Barta and Temple with polynomials for a Coulomb-plus-quadratic potential in a ball

(a) A particle in the unit ball, with ψ = 0 on the boundary, has H = −∇² + V with V = 12r² − 3/r (ħ²/2m = 1). E₀ is its lowest energy with angular momentum ℓ = 1. Enclose E₀.
(b) As in (a), with V = 30r² − 3/r.

Bounds are rounded outwards (lower ones down, upper ones up), the second level without V is rounded down, and energy variances are rounded up. Gaps and percentages come from the rounded numbers as printed.

(a) Writing ψ = rYf(r), with Y a spherical harmonic, makes f a radial function in 5 dimensions, with ∇²f = f″ + 4f′/r and weight r⁴.

If f > 0 inside, Barta's inequality gives E₀ ≥ inf U, where U = Hf/f.

For f = (1 − r)(1 − 2r/3) = 1 − 5r/3 + 2r²/3, Hf = 11/(3r) − 5/3 − 2r + 12r² − 20r³ + 8r⁴, and
  r(3 − 2r)(U − 101/6) = 11 − 89r/2 + 101r²/3 + 36r³ − 24r⁴ = (r − 1/2)²[(1 − r)(12 + 24r) + 109/8] + (625/24)(r − 21/50)² ≥ 0
so E₀ ≥ 101/6 > 16.833.

Without V the second level of this sector is j² > 59, with j the second zero of the Bessel function of order 3/2. As for hydrogen, −(1/8)∇² − 3/r ≥ −(3/4)²/(1/8) = −9/2, which leaves 7/8 of the kinetic energy. As
  V + 3/r = 12r² ≥ 0
H's second level is E₁ ≥ 413/8 − 9/2 > 47 = ρ. If E₁ ≥ ρ, then (H − E₀)(H − ρ) ≥ 0, so a state of mean energy η < ρ and variance σ² gives Temple's bounds η − σ²/(ρ − η) ≤ E₀ ≤ η.

For f = 1 − 7r/4 + 3r²/4, (H − 19)f = 4/r − 85/4 + 31r − 9r²/4 − 21r³ + 9r⁴. Averaging over the normalized measure, ⟨rⁿ⟩ = 5/(n + 5). Then
  ‖f‖² = ⟨1 − 7r/2 + 73r²/16 − 21r³/8 + 9r⁴/16⟩ = 1 − 35/12 + 365/112 − 105/64 + 5/16 = 19/1344
  (f, (H − 19)f) = ⟨4/r − 113/4 + 1139r/16 − 1159r²/16 + 99r³/16 + 705r⁴/16 − 63r⁵/2 + 27r⁶/4⟩ = 5 − 113/4 + 5695/96 − 5795/112 + 495/128 + 1175/48 − 63/4 + 135/44 = −107/29568
  ‖(H − 19)f‖² = ⟨16/r² − 170/r + 11193/16 − 2671r/2 + 7109r²/8 + 825r³ − 26871r⁴/16 + 1305r⁵/2 + 801r⁶/2 − 378r⁷ + 81r⁸⟩ = 80/3 − 425/2 + 11193/16 − 13355/12 + 35545/56 + 4125/8 − 44785/48 + 1305/4 + 4005/22 − 315/2 + 405/13 = 2357/24024
so η = 19 + (−107/29568)/(19/1344) = 7835/418 and σ² = (2357/24024)/(19/1344) − (107/418)² < 6.88. Thus E₀ ≥ 7835/418 − 6.88/(47 − 7835/418) > 18.500.

So 18.500 ≤ E₀ ≤ 18.745, a gap of 1.2% of the kinetic energy (20.6). Numerically (uncertified) E₀ ≈ 18.7083. On the same scale the lower bounds 16.833 and 18.500 miss it by 9.1% and 1.0%, and the upper by 0.18%.

(b) For f = (1 − r)(1 − 2r/3) = 1 − 5r/3 + 2r²/3, Hf = 11/(3r) − 5/3 − 2r + 30r² − 50r³ + 20r⁴, and
  r(3 − 2r)(U − 159/8) = 11 − 429r/8 + 159r²/4 + 90r³ − 60r⁴ = (r − 3/8)²[(1 − r)(15 + 60r) + 815/16] + 16(r − 21/64)² + 5/1024 ≥ 0
so E₀ ≥ 159/8 = 19.875.

For f = (1 − r)(1 − 6r/5 + 2r²/5) = 1 − 11r/5 + 8r²/5 − 2r³/5, Hf = 29/(5r) − 47/5 + 12r/5 + 156r²/5 − 66r³ + 48r⁴ − 12r⁵, and
  r(5 − 6r + 2r²)(U − 22) = 29 − 128r + 126r² + 106r³ − 180r⁴ + 60r⁵ = (r − 1/2)²[60r(r − 1)² + (2423/24 − 89r)] + (625/24)(r − 19/50)² ≥ 0
so E₀ ≥ 22.

As for hydrogen, −(1/8)∇² − 3/r ≥ −(3/4)²/(1/8) = −9/2, which leaves 7/8 of the kinetic energy. As
  V + 3/r = 30r² ≥ 0
H's second level is E₁ ≥ 413/8 − 9/2 > 47 = ρ.

For f = 1 − 9r/5 + 4r²/5, (H − 25)f = 21/(5r) − 138/5 + 213r/5 + 10r² − 54r³ + 24r⁴. Averaging over the normalized measure, ⟨rⁿ⟩ = 5/(n + 5). Then
  ‖f‖² = ⟨1 − 18r/5 + 121r²/25 − 72r³/25 + 16r⁴/25⟩ = 1 − 3 + 121/35 − 9/5 + 16/45 = 4/315
  (f, (H − 25)f) = ⟨21/(5r) − 879/25 + 2391r/25 − 2219r²/25 − 948r³/25 + 646r⁴/5 − 432r⁵/5 + 96r⁶/5⟩ = 21/4 − 879/25 + 797/10 − 317/5 − 237/10 + 646/9 − 216/5 + 96/11 = −49/9900
  ‖(H − 25)f‖² = ⟨441/(25r²) − 5796/(25r) + 5598/5 − 56688r/25 + 20229r²/25 + 20172r³/5 − 29128r⁴/5 + 4824r⁵/5 + 3396r⁶ − 2592r⁷ + 576r⁸⟩ = 147/5 − 1449/5 + 5598/5 − 9448/5 + 20229/35 + 5043/2 − 29128/9 + 2412/5 + 16980/11 − 1080 + 2880/13 = 18181/90090
so η = 25 + (−49/9900)/(4/315) = 21657/880 and σ² = (18181/90090)/(4/315) − (343/880)² < 15.8. Thus E₀ ≥ 21657/880 − 15.8/(47 − 21657/880) > 23.904.

So 23.904 ≤ E₀ ≤ 24.611, a gap of 3.3% of the kinetic energy (21.6). Numerically (uncertified) E₀ ≈ 24.5180. On the same scale the lower bounds 19.875, 22.000 and 23.904 miss it by 21%, 12% and 2.8%, and the upper by 0.43%.